Ground-state bootstrap of coupled anharmonic modes

On the whole of ℝ³, with ħ = 1, H = ½(p_x² + p_y² + p_z²) + V and
  V = 0.5x² + 0.25x⁴ + y² + 0.25y⁴ − 0.5z² + 0.25z⁴ − 0.5x²y² − 0.5xz + 0.5yz.
Bound the ground energy E₀ on both sides.

Bounds, including derived ones, are rounded outwards (lower ones down, upper ones up). Widths and growth factors come from the printed numbers, and keep two significant digits.

The ground state is invariant under (x, y, z) → (−x, −y, −z). The partial derivatives of V are
  V_x = x³ − xy² + x − 0.5z
  V_y = −x²y + y³ + 2y + 0.5z
  V_z = z³ − 0.5x + 0.5y − z
Stationarity, ⟨[H, O]⟩ = 0, gives
  O = xp_x: ⟨p_x²⟩ = ⟨x⁴⟩ − ⟨x²y²⟩ + ⟨x²⟩ − 0.5⟨xz⟩
  O = yp_y: ⟨p_y²⟩ = −⟨x²y²⟩ + ⟨y⁴⟩ + 2⟨y²⟩ + 0.5⟨yz⟩
  O = zp_z: ⟨p_z²⟩ = ⟨z⁴⟩ − 0.5⟨xz⟩ + 0.5⟨yz⟩ − ⟨z²⟩
  O = xp_y − yp_x: −2⟨x³y⟩ + 2⟨xy³⟩ + ⟨xy⟩ + 0.5⟨xz⟩ + 0.5⟨yz⟩ = 0
  O = xp_z − zp_x: −⟨x³z⟩ + ⟨xy²z⟩ + ⟨xz³⟩ − 0.5⟨x²⟩ + 0.5⟨xy⟩ − 2⟨xz⟩ + 0.5⟨z²⟩ = 0
So E₀ = ⟨ε⟩, with ε = 0.75x⁴ − 1.5x²y² + 0.75y⁴ + 0.75z⁴ + x² − xz + 2y² + yz − z².

Every state has ⟨O†O⟩ ≥ 0, and the ground state also has ⟨O†[H, O]⟩ ≥ 0, as O cannot lower its energy. For O = ∂_x + W, with a polynomial W, these are ⟨P⟩ ≥ 0 and ⟨N⟩ ≥ 0, where
  P = xV_x + W² − W_x, N = ½V_xx − 2WV_x + 0.5|∇W|², and likewise in the other variables.

From below:
  O = ∂_x + x + 0.04y − 0.33z: P₁ = x⁴ − x²y² + 2x² + 0.08xy − 1.16xz + 0.0016y² − 0.0264yz + 0.1089z² − 1
  O = ∂_y + 0.04x + 1.3y + 0.28z: P₂ = −x²y² + y⁴ + 0.0016x² + 0.104xy + 0.0224xz + 3.69y² + 1.228yz + 0.0784z² − 1.3
  O = ∂_z − 0.33x + 0.28y + 0.51z: P₃ = z⁴ + 0.1089x² − 0.1848xy − 0.8366xz + 0.0784y² + 0.7856yz − 0.7399z² − 0.51
  ε − 0.5P₁ − 0.5P₂ − 0.5P₃ = 0.25x⁴ − 0.5x²y² + 0.25y⁴ + 0.25z⁴ − 0.05525x² + 0.0004xy − 0.0129xz + 0.115y² + 0.0064yz − 0.7237z² + 1.405
This equals 0.85 + Σ vᵀGv, where the positive pivots of G's Gaussian elimination show that it is a sum of squares:
  v = (z², x² − y², 1), G = [0.25, 0, −0.3636; 0, 0.25, −0.04; −0.3636, −0.04, 0.555], pivots ≈ 0.25, 0.25, 0.020
  v = (z, y, x), G = [0.0035, 0.0032, −0.00645; 0.0032, 0.035, 0.0002; −0.00645, 0.0002, 0.02475], pivots ≈ 0.0035, 0.032, 0.012
Hence E₀ ≥ 0.85.

Give weight 1 to x, y and z and weight 2 to each momentum. Both conditions, for all O up to a total weight, and stationarity, for products of two such O, form a semidefinite program in the moments. Its least and greatest ⟨H⟩ bound E₀, and its duals are checked exactly. The width between the bounds is relative to the zero-point energy, E₀ − min V ≈ 1.90. The solver failed at weight 3.

constraints | free moments | lower | upper | width | seconds
⟨V⟩ with position moments only | 21 | −0.4630 | none | — | 0.1
weight 2, without ⟨O†[H, O]⟩ ≥ 0 | 18 | 0.89 | none | — | 0.1
weight 2 (13 operators) | 18 | 0.89 | 1.94 | 0.55 | 0.2
weight 4 (71 operators) | 109 | 1.43335 | 1.444 | 0.0056 | 7

Trial states give E₀ ≤ 1.495 (Hartree product) and E₀ ≤ 1.43348 (24 oscillator states a variable). The bootstrap's upper bound passes the first at weight 4.

With constraints left out at weight 4, each bound's distance from the opposite end of the best interval, [1.43335, 1.43348], grows by the factor in brackets:

restriction | lower | upper
no product of two momenta | 1.4323 (×9.1) | 1.450 (×1.6)
no O above weight 2 mixes variables | 1.420 (×100) | 1.493 (×5.6)
no O of weight 4 acts on z | 1.422 (×88) | 1.532 (×9.3)

The same constraints bound other means. The further columns are uncertified.

mean of | certified at weight 4 | a loose optimum at weight 2, without ⟨O†[H, O]⟩ ≥ 0 | Hartree product state
x² | [0.4129, 0.4158] | 0.64 | 0.38
y² | [0.3357, 0.3372] | 0.45 | 0.32
z² | [0.731, 0.757] | 1.45 | 0.67
xy | [−0.0315, −0.0293] | −0.12 | 0 within 10⁻⁴
yz | [−0.1118, −0.1060] | −0.32 | 0 within 10⁻⁴
xz | [0.1429, 0.1517] | 0.47 | 0 within 10⁻⁴
x⁴ | [0.4714, 0.4766] | not fixed | 0.40
p_x² | [0.6603, 0.6620] | 0.52 | 0.66

The covariance of x and y is in [−0.0315, −0.0293], so they are anticorrelated. O = 0.4x − 0.24y + z − 0.02x³ − 0.01x²y has zero mean, ⟨O[H, O]⟩ ≤ 0.601 and ⟨O²⟩ ≥ 0.9762, so E₁ − E₀ ≤ 0.616 (diagonalization gives 0.576). The variance of x is at least 0.412, so the dipole sum rule makes its polarizability at least 4 × 0.412² ≥ 0.678.